Raising a 2-RDM bound without knowing the answer: 10 electrons in 9 orbitals of hydroxyacetone with its C2–C4 bond stretched to 2.40 Å

Hydroxyacetone (C₃H₆O₂, SMILES CC(=O)CO, with its heavy atoms numbered from the left), with its C2–C4 bond stretched from 1.52 to 2.40 Å. Bond lengths in Å: C2–O3 1.21; C4–H9, C4–H10 1.10. We keep 10 electrons in 9 atom-centred combinations of RHF/6-31G orbitals, and freeze the other 30. They are 1 = sp(C4→H9), 2 = s(H9), 3 = sp(C4→H10), 4 = s(H10), 5 = p(C2), 6 = px(O3), 7 = p(O3), 8 = sp(C2→C4), 9 = sp(C4→C2).

H = Σ h_pq E_pq + ½ Σ (pq|rs)(E_pq E_rs − δ_qr E_ps), where E_pq = a_p†a_q + b_p†b_q, and a and b annihilate up and down electrons. Our bounds are for this finite model, defined by these rounded integrals, with h_pq = h_qp, (pq|rs) = (qp|rs) = (rs|pq) and all others zero. Repulsion integrals under 6 were replaced by their mean field. All energies are in millihartree.
h11 = −3459, h22 = −2637, h33 = −3462, h44 = −2644, h55 = −3017, h66 = −3538, h77 = −3542, h88 = −3284, h99 = −3366, h12 = −402, h13 = −96, h14 = −71, h15 = 17, h16 = −2, h17 = 2, h18 = −11, h19 = −68, h23 = −71, h24 = −45, h25 = −3, h28 = −15, h29 = −20, h34 = −402, h35 = −17, h36 = 3, h37 = 2, h38 = −11, h39 = −73, h45 = 3, h48 = −15, h49 = −19, h56 = −127, h57 = 1, h58 = −1, h68 = −1, h78 = −127, h79 = −14, h89 = −80
(11|11) = 811, (11|22) = 493, (11|33) = 642, (11|44) = 368, (11|55) = 209, (11|66) = 158, (11|77) = 162, (11|88) = 257, (11|99) = 578, (22|22) = 812, (22|33) = 369, (22|44) = 261, (22|55) = 172, (22|66) = 133, (22|77) = 135, (22|88) = 199, (22|99) = 348, (33|33) = 811, (33|44) = 492, (33|55) = 209, (33|66) = 159, (33|77) = 163, (33|88) = 258, (33|99) = 578, (44|44) = 811, (44|55) = 173, (44|66) = 135, (44|77) = 137, (44|88) = 199, (44|99) = 347, (55|55) = 637, (55|66) = 367, (55|77) = 359, (55|88) = 567, (55|99) = 256, (66|66) = 816, (66|77) = 719, (66|88) = 335, (66|99) = 188, (77|77) = 784, (77|88) = 339, (77|99) = 193, (88|88) = 684, (88|99) = 323, (99|99) = 617
(12|12) = 13, (13|13) = 63, (14|14) = 6, (19|19) = 59, (23|23) = 6, (29|29) = 7, (34|34) = 13, (39|39) = 59, (49|49) = 7, (58|58) = 57, (67|67) = 40, (89|89) = 9
(11|12) = 7, (11|13) = 25, (11|14) = 23, (11|19) = 9, (11|34) = −19, (11|39) = −32, (11|49) = 16, (11|79) = 9, (11|89) = −13, (22|12) = 25, (22|13) = 23, (22|14) = 14, (22|23) = −24, (22|24) = −7, (22|28) = −7, (22|29) = −30, (22|34) = −6, (22|39) = −26, (22|58) = −6, (33|12) = −20, (33|13) = 25, (33|19) = −33, (33|23) = 23, (33|29) = 16, (33|34) = 7, (33|39) = 10, (33|79) = 9, (33|89) = −13, (44|12) = −6, (44|13) = 23, (44|14) = −23, (44|19) = −26, (44|23) = 14, (44|24) = −7, (44|34) = 25, (44|48) = −7, (44|49) = −30, (44|58) = 7, (55|13) = −7, (55|19) = 14, (55|29) = 8, (55|39) = 14, (55|49) = 7, (55|56) = −7, (55|89) = −10, (66|13) = −7, (66|19) = 6, (66|39) = 7, (66|56) = −16, (66|79) = 6, (66|89) = −9, (77|13) = −7, (77|19) = 6, (77|39) = 7, (77|56) = −13, (77|79) = 6, (77|89) = −9, (88|13) = −10, (88|19) = 20, (88|29) = 11, (88|39) = 21, (88|49) = 11, (88|56) = −10, (99|12) = −12, (99|13) = −13, (99|14) = 16, (99|19) = 24, (99|23) = 16, (99|29) = 17, (99|34) = −12, (99|39) = 24, (99|49) = 17, (99|79) = 9
(12|39) = −6, (13|14) = −6, (13|19) = −15, (13|23) = −6, (13|29) = −7, (13|39) = −15, (13|49) = −7, (14|19) = 7, (19|34) = −6, (19|39) = 8, (19|49) = 7, (23|39) = 7, (29|39) = 7

We want a good lower bound on the energy E of the lowest singlet, and will compare with a trial state only at the end. The variational 2-RDM (two-electron reduced density matrix) lower bound, or bootstrap, is a semidefinite program. Its unknowns are the one- and two-body moments (expectation values), and it minimizes ⟨H⟩ under conditions that the true state meets. The moments that it finds, the minimizer, need not be those of any state. They can be taken real, and averaged over spin rotations. We start with the sum rules ⟨N⟩ = 10, ⟨E_pq N⟩ = 10⟨E_pq⟩ and ⟨S²⟩ = 0, and with ⟨O†O⟩ ≥ 0 for every O that removes two electrons (the P condition), adds two (Q) or moves one (G). At each step we try further conditions, going on to larger ones, up to a limit, if none gains much. We shortlist them by their results, and from that list keep the cheapest that gains at least nine tenths as much as the best.

For orbital 1, say, n1 = E11, m1 = 2 − n1, q1 = n1 − 1, S1 is its spin, and s1 projects on single occupation. Numbers are computed in floating point unless they are called proved. Proved bounds are rounded outwards. Unproved energies and gains can be off by 1 in their last digit, as we round them so that they add up. Working uses the printed numbers, an expectation value given without working uses the unrounded moments, and a 0 may be a small number rounded.

Step 1. P, Q and G give −20564.212. We show a few of the moments, rounded, in units of 10⁻⁴.
moment | meaning | minimizer
q6 | excess electrons in px(O3) | 3236
q5 | excess electrons in p(C2) | −3128
m7 | holes in p(O3) | 1863
q1q2 | excess electrons in sp(C4→H9) times excess electrons in s(H9) | −4067
q3q4 | excess electrons in sp(C4→H10) times excess electrons in s(H10) | −4060
q5q6 | excess electrons in p(C2) times excess electrons in px(O3) | −4058
S8·S9 | spin correlation of sp(C2→C4) and sp(C4→C2) | −4483
S3·S4 | spin correlation of sp(C4→H10) and s(H10) | −4406
S1·S2 | spin correlation of sp(C4→H9) and s(H9) | −4401
E43 | an electron from sp(C4→H10) to s(H10) | 9660
E21 | an electron from sp(C4→H9) to s(H9) | 9658
E65 | an electron from p(C2) to px(O3) | 8544

Erdahl's T1 condition is ⟨O†O + OO†⟩ ≥ 0 for any sum O of products of three annihilators. The three-body terms cancel. T2 is like T1, but for products of a creator followed by two annihilators. The negative eigenvalues of the whole T1 matrix, over spin orbitals, add up to −3863 in those units, with most weight on products of the orbitals 589 (7%), 689 (4%), 568 (3%) and 129 (3%). Those of T2 add up to −20136, led by 6†89 (2%), 8†89 (1%), 5†89 (1%) and 8†56 (1%).

To find the numbered tests, we scan thousands of simple inequalities at the minimizer, and pick a few that it breaks, favouring short ones with a large estimated gain.

(1) This tests the amplitude for moving a pair from p(C2) to sp(C2→C4) with the T2 operators u = E85a6, v = E86a5 and w = E58a6, writing (u,v) for ⟨u†v + vu†⟩.
(u,u) = ⟨½ + ½ q5q6 − ½ q5q8 − ½ q6q8 − 2 S5·S8⟩ = 1879
(v,v) = ⟨½ + ½ q5q6 − ½ q5q8 − ½ q6q8 − 2 S6·S8⟩ = 4132
(w,w) = ⟨½ − ½ q5q6 − ½ q5q8 + ½ q6q8 − 2 S5·S8⟩ = 7012
(u,v) = ⟨−¼ − ¼ q5q6 + ¼ q5q8 + ¼ q6q8 − S5·S6 + S5·S8 + S6·S8⟩ = 2845
(u,w) = ⟨E85²⟩ = −334
(v,w) = ⟨−½ E85²⟩ = 167
For O = 13u − 9v + w, (O,O) = 169(1879) + 81(4132) + 7012 − 234(2845) + 26(−334) − 18(167) = −18165, which is impossible.

(2) X = q5 + q6, the electrons in p(C2) and px(O3) less 2, takes integer values, so X² ≥ X.
⟨X⟩ = ⟨q5 + q6⟩ = −3128 + 3236 = 108
⟨X²⟩ = ⟨2 − s5 − s6 + 2 q5q6⟩ = 20000 − 5937 − 5894 + 2(−4058) = 53
⟨½X(X − 1)⟩ = ½(53) − ½(108) = −27.5, which is impossible.

Braces limit O to some orbitals. Three sets in braces give the orbitals for each of O's three factors. Doublet or quartet limits O to that spin. We can ask that a few orbitals have a positive reduced density matrix, with only the electron numbers and spins that the other orbitals can complete. Its higher moments are new unknowns, shared with any other condition on those orbitals. Three-positivity is ⟨O†O⟩ ≥ 0 for every O with terms of degree one and three, with the three-body moments as new unknowns.
A condition's cost is its number of Lagrange multipliers: one for an equation or inequality, and r(r + 1)/2 for each spin block with r rows, which makes 10044 for P, Q and G. Its least eigenvalue is that of its matrix at the current minimizer, in the moments' units, with a row for each distinct product of operators. Its gain is the rise in the bound when we add it and solve again. A density matrix has a row for each allowed state. Higher moments are chosen to make the least eigenvalue as large as possible, even where kept conditions share them.
To search for good orbitals for a type of condition, we estimate the gains of many choices, solve with up to three of the most promising, and list the best. Other candidates may just take the orbitals of a numbered test. In all we solve with 13 conditions, and list 9.
condition | cost | least eigenvalue | gain
(2) alone | 1 | – | 0.187
(1) with any coefficients | 6 | −74 | 0.151
(2) for every choice of orbitals | 36 | – | 0.187
T1 on {1,9}{2,3}{1,2,3,4} | 289 | −32 | 0.996
quartet T2 on {5,6,8,9} | 300 | −59 | 0.589
density matrices of {1,2,9}, {3,4,9}, {5,6,7} and {5,6,8} | 420 | −5.5 | 2.068
(1) for every choice of orbitals | 504 | – | 0.148
quartet T2 on {5,6,8,9}†{5,7,8,9}{6,7,8,9} | 820 | −65 | 1.269
three-positivity on {5,6,8} | 1094 | −33 | 1.302
We keep the density matrices of {1,2,9}, {3,4,9}, {5,6,7} and {5,6,8}, and the bound rises to −20562.144.

Step 2. From here on we mostly pick moments that have changed a lot, or that a test below depends on.
moment | meaning | last minimizer | minimizer
S5·S8 | spin correlation of p(C2) and sp(C2→C4) | 541 | 369
S5·S9 | spin correlation of p(C2) and sp(C4→C2) | −561 | −377
S6·S8 | spin correlation of px(O3) and sp(C2→C4) | −585 | −418
E65 | an electron from p(C2) to px(O3) | 8544 | 8578
E98 | an electron from sp(C2→C4) to sp(C4→C2) | 7880 | 7927

The negative eigenvalues of T1 add up to −3532, led by 589 (5%), 123 (3%), 134 (3%) and 129 (3%). Those of T2 add up to −18224, led by 6†89 (1%), 9†34 (1%), 9†12 (1%) and 8†89 (1%).

T2′ extends T2 by letting each of its two squares add its own single annihilators, on any of the same orbitals, to O.
We solve with 15 conditions, and list 9.
condition | cost | least eigenvalue | gain
quartet T2 on {1,2,3,4} | 300 | −15 | 0.205
T1 on {1,3}{2,3,4}{2,4,9} | 370 | −24 | 0.921
density matrices of {1,2,5}, {1,2,8}, {3,4,5} and {3,4,8} | 420 | −1.3 | 0.306
three-positivity on {5,6,8} | 1094 | 0.05 | 0.000
quartet T2 on {2,3,4,8,9}†{1,3,4,9}{2,3,4,9} | 1275 | −24 | 0.811
density matrices of {1,2,3,4} and {1,3,4,9} | 1890 | −0.70 | 2.043
T1 on {1,3,8,9}{1,2,3,4,8}{2,3,4,8,9} | 2556 | −42 | 2.362
T1 on {1,2,3,4,8,9} | 2695 | −43 | 2.404
T2′ on {3,4,8}†{1,3,9}{1,2,3,4,9} | 3228 | −31 | 0.845
The last addition has cut the gain of three-positivity on {5,6,8} from 1.302 to 0.000. We keep T1 on {1,3,8,9}{1,2,3,4,8}{2,3,4,8,9}, and the bound rises to −20559.782.

Step 3.
moment | meaning | last minimizer | minimizer
S1·S2 | spin correlation of sp(C4→H9) and s(H9) | −4380 | −4347
S1·S3 | spin correlation of sp(C4→H9) and sp(C4→H10) | 118 | 106
S2·S4 | spin correlation of s(H9) and s(H10) | 127 | 112
E21 | an electron from sp(C4→H9) to s(H9) | 9658 | 9673
E43 | an electron from sp(C4→H10) to s(H10) | 9659 | 9675

The negative eigenvalues of T1 add up to −2517, led by 589 (7%), 569 (5%), 689 (4%) and 568 (4%). Those of T2 add up to −12978, led by 6†89 (2%), 8†56 (1%), 9†56 (1%) and 8†89 (1%).

We solve with 12 conditions, and list 8.
condition | cost | least eigenvalue | gain
three-positivity on {7,8,9} | 1094 | −7.1 | 0.072
T1 on {1,2,3,4,8,9} | 2695 | −4.4 | 0.042
quartet T2 on {2,3,5,6,7,8}†{3,6,7,8,9}{5,6,7,8,9} | 4095 | −44 | 0.836
T1 on {5,8,9}{2,5,7,8}{1,3,6,8,9} | 4165 | −67 | 0.933
T1 on {1,3,5,6,7,8,9} | 6958 | −75 | 1.336
T2 on {5,6,7,8,9} | 9150 | −59 | 1.136
quartet T2 on {5,6,7,8,9}†{1,4,5,6,7,8,9}{3,4,5,6,7,8,9} | 9870 | −58 | 1.671
T2′ on {5,6,7,8,9} | 10455 | −69 | 1.512
We keep quartet T2 on {5,6,7,8,9}†{1,4,5,6,7,8,9}{3,4,5,6,7,8,9}, and the bound rises to −20558.111.

Step 4.
moment | meaning | last minimizer | minimizer
S5·S9 | spin correlation of p(C2) and sp(C4→C2) | −385 | −340
S6·S8 | spin correlation of px(O3) and sp(C2→C4) | −421 | −367
S6·S9 | spin correlation of px(O3) and sp(C4→C2) | 352 | 305
E65 | an electron from p(C2) to px(O3) | 8575 | 8595
E98 | an electron from sp(C2→C4) to sp(C4→C2) | 7936 | 7945

The negative eigenvalues of T1 add up to −1507, led by 129 (4%), 568 (4%), 589 (4%) and 125 (3%). Those of T2 add up to −7746, led by 9†12 (1%), 8†12 (1%), 6†56 (1%) and 5†56 (1%).

We solve with 11 conditions, and list 8.
condition | cost | least eigenvalue | gain
density matrix of {1,2,3,9} | 945 | −0.11 | 0.227
quartet T2 on {1,2,3,4,6,9} | 4095 | −9.2 | 0.315
three-positivity on {1,2,3,9} | 5732 | −6.1 | 0.111
T2′ on {5,6,7,8,9} | 10455 | −18 | 0.374
quartet T2 on {1,2,3,4,7,8,9}†{1,3,4,5,6,8}{2,3,4,5,6,8} | 10878 | −14 | 0.398
three-positivity on {1,2,3,4,9} | 21330 | −22 | 1.002
all of T1 | 32490 | −36 | 2.128
T2′ on {1,2,5,7,8,9}†{2,8,9}{1,2,4,5,6,7,8,9} | 37261 | −41 | 0.550
We keep all of T1, and the bound rises to −20555.983.

Step 5.
moment | meaning | last minimizer | minimizer
S1·S8 | spin correlation of sp(C4→H9) and sp(C2→C4) | −196 | −157
S2·S8 | spin correlation of s(H9) and sp(C2→C4) | 177 | 136
S2·S9 | spin correlation of s(H9) and sp(C4→C2) | −242 | −200
E21 | an electron from sp(C4→H9) to s(H9) | 9675 | 9684
E65 | an electron from p(C2) to px(O3) | 8595 | 8616

The negative eigenvalues of T2 add up to −1466, led by 6†56 (3%), 5†56 (3%), 2†12 (2%) and 4†34 (2%).

condition | cost | least eigenvalue | gain
quartet T2 on {1,2,3,4,5,7,8,9} | 25200 | −5.7 | 0.219
quartet T2 | 52650 | −9.6 | 0.501
We keep quartet T2, and the bound rises to −20555.482.

We stop here, as the conditions' gains have become small next to their total so far.

How much is still missing? The bound has risen by 8.730, while the sum of T2's negative eigenvalues, in units of 10⁻⁴, has gone from −20136 to −597. But that sum can't see what T2 itself misses, so a small one doesn't mean a small gap. To know, we need an upper bound.
A configuration lists the number of electrons in each orbital. The upper bound comes from a trial state, here the lowest singlet eigenvector, at −20553.067. Its main configurations, with their weights rounded down, are 111111211 12.9%, 111102211 6.3%, 201111211 5.9%, 112011211 5.9%, 110211211 3.2%, 021111211 3.2%. So the gap was 11.145 and is now 2.415, with 78% of it closed.

These five additions cost 97986. Leaving out each addition in turn would lose 0.082, 0.000, 0.000, 0.570 and 0.501. So quartet T2 on {5,6,7,8,9}†{1,4,5,6,7,8,9}{3,4,5,6,7,8,9}, for one, could now be dropped. For comparison, P, Q and G would leave 3.601 with all of T1 at a cost of 32490, or 0.309 with all of T2′ at a cost of 332028.

For the conditions that we kept, the Lagrange multipliers write H as a constant plus terms with nonnegative expectation values (a sum-of-squares certificate, too long to print). Rounding them and the trial state, checking in exact arithmetic and rounding the result outwards proves −20555.483 ≤ E ≤ −20553.067.
Evaluating the certificate in the trial state shows where the remaining gap is, rounded so as to add up: 0.028 in P, 0.155 in Q, 1.108 in G, 0.039 in the density matrices of {1,2,9}, {3,4,9}, {5,6,7} and {5,6,8}, 0.570 in all of T1 and 0.515 in quartet T2. The other conditions have under 0.001 each.